Temple's bound for He₂H₇¹⁰⁺ as a nonagon

Nuclei 1–9, of charges 1, 1, 1, 1, 2, 1, 1, 1, 2, are fixed in order around a regular nonagon of side 1.2 about the origin of the xy plane, with 1 on the x axis. An electron in ℝ³, at distances r₁, …, r₉ from them, has H = −½Δ − 1/r₁ − 1/r₂ − 1/r₃ − 1/r₄ − 2/r₅ − 1/r₆ − 1/r₇ − 1/r₈ − 2/r₉ in atomic units. We enclose its ground energy E from a trial function's mean ⟨H⟩ and variance σ².

Bounds are rounded outwards (lower ones down, upper ones up), and gaps come from the printed numbers. Each basis's ⟨H⟩ and Eckart's numerator are rounded up, and ρ and Eckart's denominator down.

The point group C₂v makes the sites within {1,4}, {2,3}, {5,9} and {6,8} equivalent. The distances, which the sums use unrounded, are
site | to 1,4 | to 2,3 | to 5,9 | to 6,8 | to 7 | others' charge/distance, summed | ⟨H⟩ in its 1s orbital
1 | 3.04 | 1.2, 2.26 | 1.2, 3.46 | 2.26, 3.46 | 3.04 | 4.91 | −4.87
2 | 1.2, 2.26 | 1.2 | 2.26, 3.04 | 3.04, 3.46 | 3.46 | 4.56 | −4.67
5 | 1.2, 3.46 | 2.26, 3.04 | 3.46 | 1.2, 3.04 | 2.26 | 4.08 | −6.03
6 | 2.26, 3.46 | 3.04, 3.46 | 1.2, 3.04 | 2.26 | 1.2 | 4.95 | −4.91
7 | 3.04 (×2) | 3.46 (×2) | 2.26 (×2) | 1.2 (×2) | – | 4.68 | −4.77

The ground state has no node, so the group leaves it unchanged, and all trial functions below are invariant too. If ρ is at most the next level of that symmetry, then ⟨(H−E)(H−ρ)⟩ ≥ 0, so E ≥ ⟨H⟩ − σ²/(ρ − ⟨H⟩) once ⟨H⟩ < ρ. Birman–Schwinger with N Sturmian shells on each of the 9 sites and a bounded tail certifies these floors under the first three such levels:
N | lowest | second | third | time
2 | −12.6 | −9.61 | −9.59 | 70 ms
4 | −7.74 | −5.92 | −5.89 | 90 ms
6 | −6.62 | −5.37 | −5.33 | 0.2 s
8 | −6.39 | −5.29 | −5.20 | 0.6 s
11 | −6.309 | −5.268 | −5.134 | 7.2 s
So take ρ = −5.27.

As a first trial function u, add up
2e^(−3rᵢ²) for i = 1,4;
e^(−3rᵢ²) for i = 2,3;
2e^(−0.4rᵢ²) + 10e^(−3rᵢ²) for i = 5,9;
2e^(−3rᵢ²) for i = 6,8;
e^(−3r₇²).
With T = −½Δ and V = T − H, normalized u has ⟨T⟩ = 1.895, ⟨V⟩ = 7.896, ‖Tu‖² = 11.20, 2⟨Tu,Vu⟩ = 43.32 and ⟨V²⟩ = 74.06. So ⟨H⟩ is in [−6.002, −6.001] and σ² = ‖Hu‖² − ⟨H⟩² ≈ 11.20 − 43.32 + 74.06 − 36.02, from unrounded integrals, is at most 5.93, which gives E ≥ −6.002 − 5.93/0.731 ≥ −14.2.

Now give each site Gaussians with exponents 0.08×2.5ʲ, j = 0–31 for s, 1–10 for p, 1–6 for d and 2–4 for f, and keep their combinations of that symmetry; the interval integrals take 97 s. Temple uses the Ritz vector, and Lehmann's bound is Temple's maximized over the basis, which grows in j or in angular momentum, whichever gives the smaller σ². The split is the percentage of σ² within 0.06 of a site, from 0.06 to 0.6, and beyond 0.6 (uncertified).
basis | size | ⟨H⟩ | σ² ≤ | split | Temple | Lehmann | its gap/(−E)
s, j≤3 | 20 | −5.980 | 3.81 | 34/52/14 | −11.35 | −9.97 | 64%
s, j≤6 | 35 | −6.165 | 3.04 | 79/15/6 | −9.57 | −8.37 | 35%
s, j≤10 | 55 | −6.171 | 0.820 | 68/10/22 | −7.09 | −7.00 | 13%
s, j≤15 | 80 | −6.171 | 0.316 | 20/24/56 | −6.53 | −6.50 | 5.2%
sp, j≤15 | 170 | −6.2615 | 0.0884 | 61/7/32 | −6.351 | −6.344 | 1.3%
sp, j≤20 | 195 | −6.2615 | 0.0408 | 16/15/69 | −6.303 | −6.294 | 0.52%
spd, j≤20 | 279 | −6.26799 | 0.00990 | 54/6/40 | −6.2780 | −6.2770 | 0.14%
spd, j≤25 | 304 | −6.26799 | 0.00528 | 14/11/75 | −6.2733 | −6.2721 | 0.066%
spdf, j≤25 | 358 | −6.26853 | 0.00169 | 37/11/52 | −6.2703 | −6.2699 | 0.022%
spdf, j≤31 | 388 | −6.268533 | 0.00119 | 11/15/74 | −6.26973 | −6.26932 | 0.013%
In the last row Temple's bound is 0.00119/0.999 ≈ 0.0012 under ⟨H⟩, and beats the Sturmian floor −6.309.

Raising the top exponent from 20 to 763 divides σ² by 3.7 and lifts Temple's bound by 2.5, while the unrounded ⟨H⟩ moves by 0.006. A missing cusp costs variance in proportion to (charge × ψ)² at the site. The best ψ has |ψ| = 0.23 at {1,4}, |ψ| = 0.084 at {2,3}, |ψ| = 0.98 at {5,9}, |ψ| = 0.25 at {6,8} and |ψ| = 0.13 at {7}, which, counting every site, predicts shares of 1%, <1%, 97%, 2% and <1%; within 0.06 of the sites, the row s, j≤6 has 1%, <1%, 97%, 2% and <1%.

Leaving out some of the 388 functions moves the two unrounded bounds as follows:
left out | ⟨H⟩ rises by | Lehmann falls by
j>10 | 2.4×10⁻⁵ | 0.25
exponents up to 0.2 | 2.6×10⁻⁵ | 9.1×10⁻⁵
p | 0.0068 | 0.043
d | 0.0014 | 0.0085
f | 0.00054 | 0.0023
those on {1,4} | 0.0034 | 0.0071
those on {2,3} | 0.00064 | 0.00050
those on {5,9} | 0.13 | 0.33
those on {6,8} | 0.0041 | 0.0083
those on {7} | 0.00055 | 0.0014

The second level's floor from N = 2, −9.61, is under E itself and can't serve as ρ. With ρ = −5.92 from N = 4, Temple's last gap would be 0.0034 in place of 0.0012. Ignoring symmetry, ρ couldn't exceed the first excited level, about −6.162 (uncertified), which would widen the gap at least 9.3-fold. Lehmann's method with two levels under ρ = −5.14 gives E ≥ −6.26923. Its floor for the second level of this symmetry, with the second Ritz value, puts that level in [−5.2620, −5.2591], which is [1.0065, 1.0102] above E. By Eckart's inequality, at most (⟨H⟩ − E)/(ρ − E) ≤ 0.00070/0.999 ≤ 0.00071 of the last Ritz vector's squared norm lies outside the true state. Altogether −6.26923 ≤ E ≤ −6.268533.